# Completing a square for each off-diagonal term: one N–H σ bond and one lone pair of ammonia oxide

Ammonia oxide (H₃NO, SMILES [NH3+][O-]). Bond lengths in Å: N–H5 1.04. We keep 4 electrons in 3 localized RHF/def2-SVP orbitals, and freeze the other 14. Filled in the mean field: 1 = σ(N–H5), 2 = p(O). Empty: 3 = σ*(N–H5).

H = Σ h_pq E_pq + ½ Σ (pq|rs) (E_pq E_rs − δ_qr E_ps), where E_pq = a†_p↑ a_q↑ + a†_p↓ a_q↓. It is defined by these rounded integrals, in units of 10 millihartree, with h_pq = h_qp and (pq|rs) = (qp|rs) = (rs|pq). Any others are zero.
h11 = −225, h22 = −174, h33 = −127, h12 = −4, h13 = −14
(11|11) = 78, (11|22) = 30, (11|33) = 67, (22|22) = 75, (22|33) = 30, (33|33) = 65
(13|13) = 17
(11|12) = −1, (11|13) = 5, (11|23) = 2, (22|12) = 1, (22|13) = 4, (22|23) = −3, (33|12) = −1, (33|13) = 1, (33|23) = 2
(12|13) = 1

Proved bounds are rounded outwards, the gaps between them come from the printed numbers, and a number after “at most” is rounded up. Means, estimates and other approximate numbers below are rounded one at a time, so a list of them can miss its exact total in the last digit, and one that shows as zero may just be small. The bounds and gains that are used to compare choices come from unrounded coefficients, so a proof with rounded ones can differ from them. Choices that are combined are tuned again together, so their gains do not simply add.

The aim is to bound the lowest energy E with two up and two down electrons from below, by using the Cauchy–Schwarz inequality to trade every term that moves electrons for terms that only count them.

## A trial state

H is small enough to diagonalize numerically, so we use the ground state and its energy to choose a short trial state, allowing up to nine configurations and 30 determinants in all. For an upper bound, mix these configurations, where |220⟩ means a†_1↑ a†_1↓ a†_2↑ a†_2↓ acting on the vacuum, and so on:
φ1 = |220⟩
φ2 = |022⟩
The determinant |220⟩ has the energy −2·225 − 2·174 + 78 + 75 + 4·30 = −525. By the Slater–Condon rules, the lower triangle of ⟨φi|H + 525|φj⟩ is
φ1: 0
φ2: 17, 183
Take ψ = 100 φ1 − 9 φ2. Then ⟨ψ|H + 525|ψ⟩ = −15777 and ⟨ψ|ψ⟩ = 10081, so E ≤ −525 − 15777/10081 ≤ −526.56.

## The terms to pay for

Write a1 = a_1↑ and b1 = a_1↓, x1 = a1†a1 and y1 = b1†b1 for their occupations, x1′ = 1 − x1, and so on. Let D be the part of H that is diagonal in these occupations. The ground state can be taken even or odd under reversing all spins. Then a term and its mirror image have the same mean, so we add their coefficients, and we average over each determinant and its mirror image. Measured from −525, D has the values
|220⟩ 0, |2↑↓⟩ 59, |↑2↓⟩ 87, |↑↓2⟩ 144, |022⟩ 183, |202⟩ 198

The amplitude of a single hop can depend on the other occupations. Wherever the hop can act, we can rewrite it by using x + x′ = 1 and the fixed numbers of electrons: the x′ add up to 1 and the y′ add up to 1. We choose the form whose pieces will be cheapest, which usually means factors that are rarely 1 in ψ:
a2†a1: −8 − 2 y1 + 2 y2 − 2 x3 − 2 y3 becomes −10 y1′ − 14 y2′ − 10 y3′
a3†a1: −28 + 10 y1 + 8 x2 + 8 y2 + 2 y3 becomes −10 y1′ − 8 y2′ − 2 y3′
a3†a2: 2 x1 + 4 y1 − 6 y2 + 4 y3 becomes 10 y2′

The rest of H is then Σ t (X + X†), with these terms.

| term | X | t | 2t ⟨X⟩ in ψ |
| --- | --- | --- | --- |
| 1 | a1†b3†b1a2 | 2 | 0.00 |
| 2 | a1†b3†b1a3 | 17 | 0.00 |
| 3 | a2†b3†b1a1 | 2 | 0.00 |
| 4 | a3†b3†b1a1 | 17 | −3.04 |
| 5 | y1′a2†a1 | −10 | 0.00 |
| 6 | y2′a2†a1 | −14 | 0.00 |
| 7 | y3′a2†a1 | −10 | 0.00 |
| 8 | y1′a3†a1 | −10 | 0.00 |
| 9 | y2′a3†a1 | −8 | 0.00 |
| 10 | y3′a3†a1 | −2 | 0.00 |
| 11 | y2′a3†a2 | 10 | 0.00 |

## Choosing how to factor each term

If X = ±A†B, and α and β are positive with αβ ≥ t², then
α A†A + β B†B + t (X + X†) = (αA ± tB)†(αA ± tB)/α + (β − t²/α) B†B ≥ 0.
So the term can be traded for −α A†A − β B†B, which is diagonal. In a state where these two have the means p and q, the best ratio is α/β = q/p, and the trade costs 2|t| √(pq). We want the factoring with the smallest pq, among those with at most two fermion operators in each factor. To estimate p and q, use ψ, adding 0.001 to the probability of every determinant, without normalizing again, so that none is free.

Term 2, a1†b3†b1a3:
(b3a1)†(b1a3): ⟨x1y3⟩ ≈ 0.004 and ⟨x3y1⟩ ≈ 0.004, which costs about 0.14
−(b1†a1)†(b3†a3): ⟨x1y1′⟩ ≈ 0.002 and ⟨x3y3′⟩ ≈ 0.002, which costs about 0.07
(a3†a1)†(b3†b1): ⟨x1x3′⟩ ≈ 0.995 and ⟨y1y3′⟩ ≈ 0.995, which costs about 33.83
(b1†b3)†(a1†a3): ⟨y1′y3⟩ ≈ 0.01103 and ⟨x1′x3⟩ ≈ 0.01103, which costs about 0.38
−(a3†b3)†(a1†b1): ⟨x3′y3⟩ ≈ 0.002 and ⟨x1′y1⟩ ≈ 0.002, which costs about 0.07
(a3†b1†)†(a1†b3†): ⟨x3′y1′⟩ ≈ 0.001 and ⟨x1′y3′⟩ ≈ 0.001, which costs about 0.03
Take (a3†b1†)†(a1†b3†).

Term 4, a3†b3†b1a1:
(b3a3)†(b1a1): ⟨x3y3⟩ ≈ 0.012 and ⟨x1y1⟩ ≈ 0.996, which costs about 3.72
−(b1†a3)†(b3†a1): ⟨x3y1′⟩ ≈ 0.010035 and ⟨x1y3′⟩ ≈ 0.993965, which costs about 3.40
(a1†a3)†(b3†b1): ⟨x1′x3⟩ ≈ 0.011 and ⟨y1y3′⟩ ≈ 0.995, which costs about 3.56
(b1†b3)†(a3†a1): ⟨y1′y3⟩ ≈ 0.011 and ⟨x1x3′⟩ ≈ 0.995, which costs about 3.56
−(a1†b3)†(a3†b1): ⟨x1′y3⟩ ≈ 0.010035 and ⟨x3′y1⟩ ≈ 0.993965, which costs about 3.40
(a1†b1†)†(a3†b3†): ⟨x1′y1′⟩ ≈ 0.00903 and ⟨x3′y3′⟩ ≈ 0.99297, which costs about 3.22
Take (a1†b1†)†(a3†b3†).

Term 5, y1′a2†a1:
(b1†a2)†(b1†a1): ⟨x2y1′⟩ ≈ 0.010 and ⟨x1y1′⟩ ≈ 0.002, which costs about 0.09
−(a1†b1†)†(a2†b1†): ⟨x1′y1′⟩ ≈ 0.009 and ⟨x2′y1′⟩ ≈ 0.001, which costs about 0.06
(y1′)†(a2†a1): ⟨y1′⟩ ≈ 0.01103 and ⟨x1x2′⟩ ≈ 0.00300, which costs about 0.12
(a1†a2)†(y1′): ⟨x1′x2⟩ ≈ 0.011 and ⟨y1′⟩ ≈ 0.011, which costs about 0.22
Take −(a1†b1†)†(a2†b1†).

Term 7, y3′a2†a1:
(b3†a2)†(b3†a1): ⟨x2y3′⟩ ≈ 0.994 and ⟨x1y3′⟩ ≈ 0.994, which costs about 19.88
−(a1†b3†)†(a2†b3†): ⟨x1′y3′⟩ ≈ 0.001 and ⟨x2′y3′⟩ ≈ 0.001, which costs about 0.02
(y3′)†(a2†a1): ⟨y3′⟩ ≈ 0.995 and ⟨x1x2′⟩ ≈ 0.003, which costs about 1.09
(a1†a2)†(y3′): ⟨x1′x2⟩ ≈ 0.01103 and ⟨y3′⟩ ≈ 0.99497, which costs about 2.10
Take −(a1†b3†)†(a2†b3†).

## Balancing the squares

Factor the other terms by the same rule. The bound will be the lowest value of what is left of D, so no determinant may be lowered too far. Each proof is tuned with a small margin for rounding and a slight preference for small α and β, which can lower its bound a little. With the ratios that suit ψ, |022⟩ would be left at about −2.5. Shifting the ratios numerically, to make the lowest value as high as possible, gives these.

| term | t | X | α A†A | β B†B | slack in ψ |
| --- | --- | --- | --- | --- | --- |
| 1 | 2 | (a2†b1†)†(a1†b3†) | 4.27 x2′y1′ | 0.94 x1′y3′ | 0.00 |
| 2 | 17 | (a3†b1†)†(a1†b3†) | 17 x3′y1′ | 17 x1′y3′ | 0.00 |
| 3 | 2 | (a1†b1†)†(a2†b3†) | 0.23 x1′y1′ | 18 x2′y3′ | 0.00 |
| 4 | 17 | (a1†b1†)†(a3†b3†) | 180 x1′y1′ | 1.61 x3′y3′ | 0.01 |
| 5 | −10 | −(a1†b1†)†(a2†b1†) | 1.07 x1′y1′ | 93.7 x2′y1′ | 0.01 |
| 6 | −14 | −(a1†b2†)†(a2†b2†) | 14 x1′y2′ | 14 x2′y2′ | 0.00 |
| 7 | −10 | −(a1†b3†)†(a2†b3†) | 4.7 x1′y3′ | 21.3 x2′y3′ | 0.00 |
| 8 | −10 | −(a1†b1†)†(a3†b1†) | 2.28 x1′y1′ | 43.9 x3′y1′ | 0.02 |
| 9 | −8 | −(a1†b2†)†(a3†b2†) | 8 x1′y2′ | 8 x3′y2′ | 0.00 |
| 10 | −2 | −(a1†b3†)†(a3†b3†) | 93 x1′y3′ | 0.05 x3′y3′ | 0.05 |
| 11 | 10 | −(a2†b2†)†(a3†b2†) | 10 x2′y2′ | 10 x3′y2′ | 0.00 |

What is left of D is
|220⟩ −1.66, |2↑↓⟩ 30.35, |↑2↓⟩ −1.27, |↑↓2⟩ 84.015, |022⟩ −0.58, |202⟩ 174
Its lowest value gives E ≥ −525 − 1.66 = −526.66. That is at most 0.10 below the upper bound. The slacks in the table account for 0.09, and determinants that are left above the lowest for 0.01.

## Looking for better squares

No ratios can do much better with these squares, because they can't rule out a mixture of determinants with about these probabilities, each including its mirror image, in which the terms lower the energy by as much as the squares allow:
|220⟩ 0.990, |2↑↓⟩ 0.000024, |↑2↓⟩ 0.00086, |↑↓2⟩ 0.000024, |022⟩ 0.0086
These are rounded, and any under 0.000001 are left out, so they may not add up to exactly 1.

A new square can help only if it rules that mixture out.
- Another factoring can help only if its pq is smaller for the mixture.
- Putting 1 = a†a + aa† between A† and B, for any spin orbital, gives factors with one more fermion operator, which lower fewer determinants.
- A square of two products lets its term lower the energy, whatever its sign in ψ. If the term doesn't really lower the energy, add a third product that cancels the other two on ψ. Its cross terms change other terms' coefficients.

For each term, we scan all the other factorings, and all the ways to insert 1 just once in its present factoring, to find which cost least for the mixture. We also scan the terms' factors for a third product that cancels well. The candidates are the most promising few of each kind, judged by their costs and by the terms' signs in ψ.

With the best unrounded ratios, the squares so far give about −526.63. Here are the candidates that the scan picks, with costs from the unrounded probabilities, and each with the rise from that when all the ratios are balanced again (computed, not proved).
1. Factor some of term 1 as −(a2†b3)†(a1†b1). Its cost for the mixture goes from 0.00 to 0.00. Rise: 0.00.
2. Factor some of term 3 as −(a1†b3)†(a2†b1). Its cost for the mixture goes from 0.00 to 0.00. Rise: 0.00.
3. Square a1†b1† + a3†b1† + 0.09 a3†b3† for term 8. That term's full cost for the mixture is 0.04, and it contributes 0.00 in ψ. Rise: 0.05.
We add them in turn, largest rise first, and keep up to four that each gain more than 0.03 plus 6% of the gap to the upper bound, both alone and on top of those already kept. If together they close less than 15% of that gap, we keep none.
Take candidate 3, for a bound of about −526.58.

We scan again, and try two candidates, but none raises the bound by as much as 0.01 (computed, not proved).

## The improved proof

With |A|² = A†A, subtract
19.7|a1†b1† + a3†b1† + 0.09 a3†b3†|², which takes 19.7 x1′y1′ + 19.7 x3′y1′ + 0.15957 x3′y3′ from D
That leaves t = 15.227 for term 4, t = 9.7 for term 8 and t = −0.227 for term 10.

| term | t | X | α A†A | β B†B | slack in ψ |
| --- | --- | --- | --- | --- | --- |
| 1 | 2 | (a2†b1†)†(a1†b3†) | 2.03 x2′y1′ | 1.98 x1′y3′ | 0.00 |
| 2 | 17 | (a3†b1†)†(a1†b3†) | 17 x3′y1′ | 17 x1′y3′ | 0.00 |
| 3 | 2 | (a1†b1†)†(a2†b3†) | 0.23 x1′y1′ | 18 x2′y3′ | 0.00 |
| 4 | 15.227 | (a1†b1†)†(a3†b3†) | 162 x1′y1′ | 1.44 x3′y3′ | 0.01 |
| 5 | −10 | −(a1†b1†)†(a2†b1†) | 1.07 x1′y1′ | 93.5 x2′y1′ | 0.01 |
| 6 | −14 | −(a1†b2†)†(a2†b2†) | 14 x1′y2′ | 14 x2′y2′ | 0.00 |
| 7 | −10 | −(a1†b3†)†(a2†b3†) | 9.91 x1′y3′ | 10.1 x2′y3′ | 0.00 |
| 8 | 9.7 | −(a1†b1†)†(a3†b1†) | 1.06 x1′y1′ | 89 x3′y1′ | 0.01 |
| 9 | −8 | −(a1†b2†)†(a3†b2†) | 8 x1′y2′ | 8 x3′y2′ | 0.00 |
| 10 | −0.227 | −(a1†b3†)†(a3†b3†) | 22 x1′y3′ | 0.01 x3′y3′ | 0.01 |
| 11 | 10 | −(a2†b2†)†(a3†b2†) | 10 x2′y2′ | 10 x3′y2′ | 0.00 |

What is left of D is
|220⟩ −1.60957, |2↑↓⟩ 35.95, |↑2↓⟩ −1.295, |↑↓2⟩ 85.235, |022⟩ −1.06, |202⟩ 174
Its lowest value gives E ≥ −525 − 1.60957 = −526.60957. That is at most 0.05 below the upper bound. The slacks in the table account for 0.04, the squares of three products for 0.00, and determinants that are left above the lowest for 0.00. Rounding accounts for the remaining 0.01.

## Result

So, rounding outwards, −526.61 ≤ E ≤ −526.56 is proved for this Hamiltonian. The window is 0.05 wide (about 0.50 millihartree), against the 1.56 by which the upper bound lies below the lowest determinant. Diagonalizing in floating point gives E ≈ −526.57, which isn't part of the proof.

# The same method for one C–N π bond and one C–O σ bond of cytosine

Cytosine (C₄H₅N₃O, SMILES Nc1cc[nH]c(=O)n1, with its heavy atoms numbered from the left). Bond lengths in Å: C6–O 1.21; C2–N8 1.31. We keep 4 electrons in 4 localized RHF/6-31G orbitals, and freeze the other 54. Filled in the mean field: 1 = σ(C6–O), 2 = π(C2–N8). Empty: 3 = π*(C2–N8), 4 = σ*(C6–O).

H = Σ h_pq E_pq + ½ Σ (pq|rs) (E_pq E_rs − δ_qr E_ps), where E_pq = a†_p↑ a_q↑ + a†_p↓ a_q↓. It is defined by these rounded integrals, in units of 10 millihartree, with h_pq = h_qp and (pq|rs) = (qp|rs) = (rs|pq). Any others are zero.
h11 = −267, h22 = −152, h33 = −83, h44 = −105, h14 = 2, h23 = 16
(11|11) = 90, (11|22) = 28, (11|33) = 20, (11|44) = 77, (22|22) = 50, (22|33) = 40, (22|44) = 29, (33|33) = 49, (33|44) = 20, (44|44) = 72
(14|14) = 18, (23|23) = 9
(11|14) = −9, (11|23) = −4, (22|14) = 4, (22|23) = −8, (33|14) = 2, (33|23) = 4, (44|14) = −6, (44|23) = −4
(14|23) = −1

The aim is to bound the lowest energy E with two up and two down electrons from below, by using the Cauchy–Schwarz inequality to trade every term that moves electrons for terms that only count them.

## A trial state

H is small enough to diagonalize numerically, so we use the ground state and its energy to choose a short trial state, allowing up to nine configurations and 30 determinants in all. For an upper bound, mix these configurations, where |2↑↓0⟩ means a†_1↑ a†_1↓ a†_2↑ a†_3↓ acting on the vacuum, and so on:
φ1 = |2200⟩
φ2 = |0202⟩
φ3 = |2020⟩
φ4 = |2↑↓0⟩ − |2↓↑0⟩
The determinant |2200⟩ has the energy −2·267 − 2·152 + 90 + 50 + 4·28 = −586. By the Slater–Condon rules, the lower triangle of ⟨φi|H + 586|φj⟩ is
φ1: 0
φ2: 18, 310
φ3: 9, 0, 105
φ4: 0, 0, 24, 104
Take ψ = 50 φ1 − 3 φ2 − 4 φ3 + φ4. Then ⟨ψ|H + 586|ψ⟩ = −4618 and ⟨ψ|ψ⟩ = 2527, so E ≤ −586 − 4618/2527 ≤ −587.82.

## The terms to pay for

The ground state can be taken even or odd under reversing all spins. Then a term and its mirror image have the same mean, so we add their coefficients, and we average over each determinant and its mirror image. Measured from −586, D has the values
|2200⟩ 0, |2↑↓0⟩ 43, |2020⟩ 105, |2↑0↓⟩ 106, |↑2↓0⟩ 129, |20↑↓⟩ 150, |↑20↓⟩ 151, |↑↓↓↑⟩ 166, |↑↓20⟩ 189, |↑↓↑↓⟩ 193, |↑↑↓↓⟩ 193, |↑↓02⟩ 251, |↑02↓⟩ 254, |2002⟩ 276, |02↑↓⟩ 293, |↑0↓2⟩ 294, |0202⟩ 310, |0↑↓2⟩ 351, |0↑2↓⟩ 352, |0220⟩ 357, |0022⟩ 411

The amplitude of a single hop can depend on the other occupations. Wherever the hop can act, we can rewrite it by using x + x′ = 1 and the fixed numbers of electrons: the x add up to 2 and the y add up to 2. We choose the form whose pieces will be cheapest, which usually means factors that are rarely 1 in ψ:
a3†a2: 32 − 8 x1 − 8 y1 − 16 y2 + 8 y3 − 8 x4 − 8 y4 becomes 8 y2′ + 16 y3
a4†a1: 4 − 18 y1 + 8 x2 + 8 y2 + 4 x3 + 4 y3 − 12 y4 becomes 22 y1′ − 4 x2′ − 4 y2′ + 2 y4′ − 14 y4

The rest of H is then Σ t (X + X†), with these terms.

| term | X | t | 2t ⟨X⟩ in ψ |
| --- | --- | --- | --- |
| 1 | a1†b4†b1a4 | 18 | 0.00 |
| 2 | a2†b3†b2a3 | 9 | 0.01 |
| 3 | a2†a4†a3a1 | 2 | 0.00 |
| 4 | a2†b4†b1a3 | −2 | 0.00 |
| 5 | a3†b3†b2a2 | 9 | −1.42 |
| 6 | a3†a4†a2a1 | 2 | 0.00 |
| 7 | a3†b4†b1a2 | −2 | 0.00 |
| 8 | a4†b4†b1a1 | 18 | −2.14 |
| 9 | y2′a3†a2 | 8 | −0.03 |
| 10 | y3a3†a2 | 16 | −0.05 |
| 11 | y1′a4†a1 | 22 | 0.00 |
| 12 | x2′a4†a1 | −4 | 0.00 |
| 13 | y2′a4†a1 | −4 | 0.00 |
| 14 | y4a4†a1 | −14 | 0.00 |
| 15 | y4′a4†a1 | 2 | 0.00 |

## Choosing how to factor each term

Term 1, a1†b4†b1a4:
(b4a1)†(b1a4): ⟨x1y4⟩ ≈ 0.009 and ⟨x4y1⟩ ≈ 0.009, which costs about 0.32
−(b1†a1)†(b4†a4): ⟨x1y1′⟩ ≈ 0.009 and ⟨x4y4′⟩ ≈ 0.009, which costs about 0.32
(a4†a1)†(b4†b1): ⟨x1x4′⟩ ≈ 1.0084 and ⟨y1y4′⟩ ≈ 1.0084, which costs about 36.30
(b1†b4)†(a1†a4): ⟨y1′y4⟩ ≈ 0.0156 and ⟨x1′x4⟩ ≈ 0.0156, which costs about 0.56
−(a4†b4)†(a1†b1): ⟨x4′y4⟩ ≈ 0.009 and ⟨x1′y1⟩ ≈ 0.009, which costs about 0.32
(a4†b1†)†(a1†b4†): ⟨x4′y1′⟩ ≈ 0.009 and ⟨x1′y4′⟩ ≈ 0.009, which costs about 0.32
Take (b4a1)†(b1a4).

Term 5, a3†b3†b2a2:
(b3a3)†(b2a2): ⟨x3y3⟩ ≈ 0.0153 and ⟨x2y2⟩ ≈ 1.0019, which costs about 2.23
−(b2†a3)†(b3†a2): ⟨x3y2′⟩ ≈ 0.0153 and ⟨x2y3′⟩ ≈ 1.0019, which costs about 2.23
(a2†a3)†(b3†b2): ⟨x2′x3⟩ ≈ 0.0187 and ⟨y2y3′⟩ ≈ 1.0053, which costs about 2.47
(b2†b3)†(a3†a2): ⟨y2′y3⟩ ≈ 0.0187 and ⟨x2x3′⟩ ≈ 1.0053, which costs about 2.47
−(a2†b3)†(a3†b2): ⟨x2′y3⟩ ≈ 0.0153 and ⟨x3′y2⟩ ≈ 1.0019, which costs about 2.23
(a2†b2†)†(a3†b3†): ⟨x2′y2′⟩ ≈ 0.0153 and ⟨x3′y3′⟩ ≈ 1.0019, which costs about 2.23
Take (b3a3)†(b2a2).

Term 8, a4†b4†b1a1:
(b4a4)†(b1a1): ⟨x4y4⟩ ≈ 0.0126 and ⟨x1y1⟩ ≈ 1.0054, which costs about 4.05
−(b1†a4)†(b4†a1): ⟨x4y1′⟩ ≈ 0.0126 and ⟨x1y4′⟩ ≈ 1.0054, which costs about 4.05
(a1†a4)†(b4†b1): ⟨x1′x4⟩ ≈ 0.01556 and ⟨y1y4′⟩ ≈ 1.00844, which costs about 4.51
(b1†b4)†(a4†a1): ⟨y1′y4⟩ ≈ 0.01556 and ⟨x1x4′⟩ ≈ 1.00844, which costs about 4.51
−(a1†b4)†(a4†b1): ⟨x1′y4⟩ ≈ 0.0126 and ⟨x4′y1⟩ ≈ 1.0054, which costs about 4.05
(a1†b1†)†(a4†b4†): ⟨x1′y1′⟩ ≈ 0.0126 and ⟨x4′y4′⟩ ≈ 1.0054, which costs about 4.05
Take (b4a4)†(b1a1).

Term 11, y1′a4†a1:
(b1†a4)†(b1†a1): ⟨x4y1′⟩ ≈ 0.0126 and ⟨x1y1′⟩ ≈ 0.0090, which costs about 0.47
−(a1†b1†)†(a4†b1†): ⟨x1′y1′⟩ ≈ 0.0126 and ⟨x4′y1′⟩ ≈ 0.0090, which costs about 0.47
(y1′)†(a4†a1): ⟨y1′⟩ ≈ 0.0216 and ⟨x1x4′⟩ ≈ 1.0084, which costs about 6.49
(a1†a4)†(y1′): ⟨x1′x4⟩ ≈ 0.0156 and ⟨y1′⟩ ≈ 0.0216, which costs about 0.81
Take (b1†a4)†(b1†a1).

Term 15, y4′a4†a1:
(b4†a4)†(b4†a1): ⟨x4y4′⟩ ≈ 0.009 and ⟨x1y4′⟩ ≈ 1.005, which costs about 0.38
−(a1†b4†)†(a4†b4†): ⟨x1′y4′⟩ ≈ 0.009 and ⟨x4′y4′⟩ ≈ 1.005, which costs about 0.38
(y4′)†(a4†a1): ⟨y4′⟩ ≈ 1.0144 and ⟨x1x4′⟩ ≈ 1.0084, which costs about 4.05
(a1†a4)†(y4′): ⟨x1′x4⟩ ≈ 0.0156 and ⟨y4′⟩ ≈ 1.0144, which costs about 0.50
Take (b4†a4)†(b4†a1).

## Balancing the squares

Factor the other terms by the same rule. With the ratios that suit ψ, |2200⟩ would be left at about −3.7. Shifting the ratios numerically, to make the lowest value as high as possible, gives these.

| term | t | X | α A†A | β B†B | slack in ψ |
| --- | --- | --- | --- | --- | --- |
| 1 | 18 | (b4a1)†(b1a4) | 18 x1y4 | 18 x4y1 | 0.00 |
| 2 | 9 | (b3a2)†(b2a3) | 9 x2y3 | 9 x3y2 | 0.01 |
| 3 | 2 | (a4a2)†(a3a1) | 3.76 x2x4 | 1.07 x1x3 | 0.02 |
| 4 | −2 | (b4a2)†(b1a3) | 4.09 x2y4 | 0.98 x3y1 | 0.02 |
| 5 | 9 | (b3a3)†(b2a2) | 89.1 x3y3 | 0.91 x2y2 | 0.04 |
| 6 | 2 | (a4a3)†(a2a1) | 42 x3x4 | 0.1 x1x2 | 0.10 |
| 7 | −2 | (b4a3)†(b1a2) | 42 x3y4 | 0.1 x2y1 | 0.10 |
| 8 | 18 | (b4a4)†(b1a1) | 179 x4y4 | 1.82 x1y1 | 0.31 |
| 9 | 8 | (b2†a3)†(b2†a2) | 4.64 x3y2′ | 13.8 x2y2′ | 0.01 |
| 10 | 16 | (b3a3)†(b3a2) | 5.22 x3y3 | 49.1 x2y3 | 0.00 |
| 11 | 22 | (b1†a4)†(b1†a1) | 22.2 x4y1′ | 21.81 x1y1′ | 0.08 |
| 12 | −4 | (a1†a2†)†(a2†a4†) | 8.88 x1′x2′ | 1.81 x2′x4′ | 0.01 |
| 13 | −4 | (b2†a4)†(b2†a1) | 5.36 x4y2′ | 2.99 x1y2′ | 0.02 |
| 14 | −14 | (b4a4)†(b4a1) | 10.11 x4y4 | 19.4 x1y4 | 0.04 |
| 15 | 2 | (b4†a4)†(b4†a1) | 131 x4y4′ | 0.04 x1y4′ | 0.04 |

What is left of D is
|2200⟩ −2.97, |2↑↓0⟩ −2.835, |2020⟩ −2.67, |2↑0↓⟩ 0.42, |↑2↓0⟩ 83.025, |20↑↓⟩ 24.04, |↑20↓⟩ 41.96, |↑↓↓↑⟩ 45.67, |↑↓20⟩ 39.005, |↑↓↑↓⟩ 21.395, |↑↑↓↓⟩ 18.925, |↑↓02⟩ −1.37, |↑02↓⟩ −1.61, |2002⟩ 21.32, |02↑↓⟩ 157.015, |↑0↓2⟩ −0.92, |0202⟩ 89.93, |0↑↓2⟩ 46.195, |0↑2↓⟩ 89.825, |0220⟩ 194.67, |0022⟩ 2.49
Its lowest value gives E ≥ −586 − 2.97 = −588.97. That is at most 1.15 below the upper bound. The slacks in the table account for 0.80, and determinants that are left above the lowest for 0.33. Rounding accounts for the remaining 0.02.

## Looking for better squares

No ratios can do much better with these squares, because they can't rule out a mixture of determinants with about these probabilities, each including its mirror image, in which the terms lower the energy by as much as the squares allow:
|2200⟩ 0.978, |2↑↓0⟩ 0.0021, |2020⟩ 0.0095, |↑↓02⟩ 0.0059, |↑02↓⟩ 0.00045, |↑0↓2⟩ 0.0039
These are rounded, and any under 0.000001 are left out, so they may not add up to exactly 1.

With the best unrounded ratios, the squares so far give about −588.92. Here are the candidates that the scan picks, with costs from the unrounded probabilities, and each with the rise from that when all the ratios are balanced again (computed, not proved).
1. Square b3a2 + b2a3 + 0.5 b3a3 for term 2. That term's full cost for the mixture is 0.02, and it contributes 0.01 in ψ. Rise: 0.02.
2. Insert y2 + y2′ in term 6, for (b2a4a3)†(b2a2a1) + (b2†a4a3)†(b2†a2a1). Its cost for the mixture goes from 0.18 to 0.01. Rise: 0.10.
3. Factor some of term 8 as (a1†b1†)†(a4†b4†). Its cost for the mixture goes from 3.55 to 0.00. Rise: 0.33.
4. Insert x2 + x2′ in term 8, for −(b4a4a2)†(b1a2a1) + (a2†b4a4)†(a2†b1a1). Its cost for the mixture goes from 3.55 to 2.25. Rise: 0.66.
5. Factor some of term 11 as −(a1†b1†)†(a4†b1†). Its cost for the mixture goes from 0.22 to 0.00. Rise: 0.17.
6. Insert x1 + x1′ in term 11, for −(a1†b1†a4)†(x1b1†). Its cost for the mixture goes from 0.22 to 0.00. Rise: 0.09.
Take candidate 4, for a bound of about −588.26.

What can't be ruled out now is a mixture of determinants with about these probabilities, each including its mirror image, in which the terms lower the energy by as much as the squares allow:
|2200⟩ 0.982, |2↑↓0⟩ 0.0028, |2020⟩ 0.0086, |↑↓02⟩ 0.0015, |↑02↓⟩ 0.0019, |0202⟩ 0.0033
These are rounded, and any under 0.000001 are left out, so they may not add up to exactly 1.

With the best unrounded ratios, the squares so far give about −588.26. Here are the candidates that the scan picks, with costs from the unrounded probabilities, and each with the rise from that when all the ratios are balanced again (computed, not proved).
1. Square b3a2 + b2a3 + 0.5 b3a3 for term 2. That term's full cost for the mixture is 0.03, and it contributes 0.01 in ψ. Rise: 0.03.
2. Insert y2 + y2′ in term 6, for (b2a4a3)†(b2a2a1) + (b2†a4a3)†(b2†a2a1). Its cost for the mixture goes from 0.12 to 0.00. Rise: 0.07.
3. Insert y3 + y3′ in term 7, for −(b4b3a3)†(b3b1a2) + (b3†b4a3)†(b3†b1a2). Its cost for the mixture goes from 0.12 to 0.00. Rise: 0.07.
4. Factor some of term 8 as (a1†b1†)†(a4†b4†). Its cost for the mixture goes from 2.36 to 2.05. Rise: 0.03.
5. Factor some of term 11 as −(a1†b1†)†(a4†b1†). Its cost for the mixture goes from 0.11 to 0.08. Rise: 0.03.
6. Insert x2 + x2′ in term 15, for −(b4†a4a2)†(b4†a2a1) + (a2†b4†a4)†(a2†b4†a1). Its cost for the mixture goes from 0.12 to 0.01. Rise: 0.06.
Take candidate 3, for a bound of about −588.19.

We allow only two rounds, so we stop here.

## The improved proof

| term | t | X | α A†A | β B†B | slack in ψ |
| --- | --- | --- | --- | --- | --- |
| 1 | 18 | (b4a1)†(b1a4) | 18 x1y4 | 18 x4y1 | 0.00 |
| 2 | 9 | (b3a2)†(b2a3) | 9 x2y3 | 9 x3y2 | 0.01 |
| 3 | 2 | (a4a2)†(a3a1) | 3.33 x2x4 | 1.21 x1x3 | 0.02 |
| 4 | −2 | (b4a2)†(b1a3) | 3.38 x2y4 | 1.19 x3y1 | 0.02 |
| 5 | 9 | (b3a3)†(b2a2) | 87 x3y3 | 0.94 x2y2 | 0.06 |
| 6 | 2 | (a4a3)†(a2a1) | 93 x3x4 | 0.05 x1x2 | 0.05 |
| 7 | −2 | −(b4b3a3)†(b3b1a2) | 3.8 x3y3y4 | 1.06 x2y1y3 | 0.00 |
| 7 | −2 | (b3†b4a3)†(b3†b1a2) | 110 x3y3′y4 | 0.04 x2y1y3′ | 0.04 |
| 8 | 18 | −(b4a4a2)†(b1a2a1) | 283 x2x4y4 | 1.15 x1x2y1 | 0.01 |
| 8 | 18 | (a2†b4a4)†(a2†b1a1) | 59.6 x2′x4y4 | 5.44 x1x2′y1 | 0.04 |
| 9 | 8 | (b2†a3)†(b2†a2) | 3.77 x3y2′ | 17 x2y2′ | 0.01 |
| 10 | 16 | (b3a3)†(b3a2) | 6 x3y3 | 42.7 x2y3 | 0.00 |
| 11 | 22 | (b1†a4)†(b1†a1) | 13.05 x4y1′ | 37.1 x1y1′ | 0.05 |
| 12 | −4 | (a1†a2†)†(a2†a4†) | 20 x1′x2′ | 0.8 x2′x4′ | 0.01 |
| 13 | −4 | (b2†a4)†(b2†a1) | 11.1 x4y2′ | 1.45 x1y2′ | 0.01 |
| 14 | −14 | (b4a4)†(b4a1) | 7.54 x4y4 | 26 x1y4 | 0.03 |
| 15 | 2 | (b4†a4)†(b4†a1) | 84 x4y4′ | 0.05 x1y4′ | 0.05 |

What is left of D is
|2200⟩ −2.23, |2↑↓0⟩ −2.075, |2020⟩ −1.91, |2↑0↓⟩ 18.72, |↑2↓0⟩ 78.495, |20↑↓⟩ 6.05, |↑20↓⟩ 55.11, |↑↓↓↑⟩ 31.21, |↑↓20⟩ 34.56, |↑↓↑↓⟩ −1.15, |↑↑↓↓⟩ 3.065, |↑↓02⟩ −1.34, |↑02↓⟩ −0.595, |2002⟩ 128.87, |02↑↓⟩ 154.83, |↑0↓2⟩ 44.98, |0202⟩ −1.24, |0↑↓2⟩ −0.145, |0↑2↓⟩ 109.65, |0220⟩ 202.36, |0022⟩ 106.14
Its lowest value gives E ≥ −586 − 2.23 = −588.23. That is at most 0.41 below the upper bound. The slacks in the table account for 0.41, and determinants that are left above the lowest for 0.01. Rounding accounts for the remaining −0.01.

## Result

So −588.23 ≤ E ≤ −587.82 is proved for this Hamiltonian. The window is 0.41 wide (about 4.1 millihartree), against the 1.82 by which the upper bound lies below the lowest determinant. Diagonalizing in floating point gives E ≈ −587.87, which isn't part of the proof.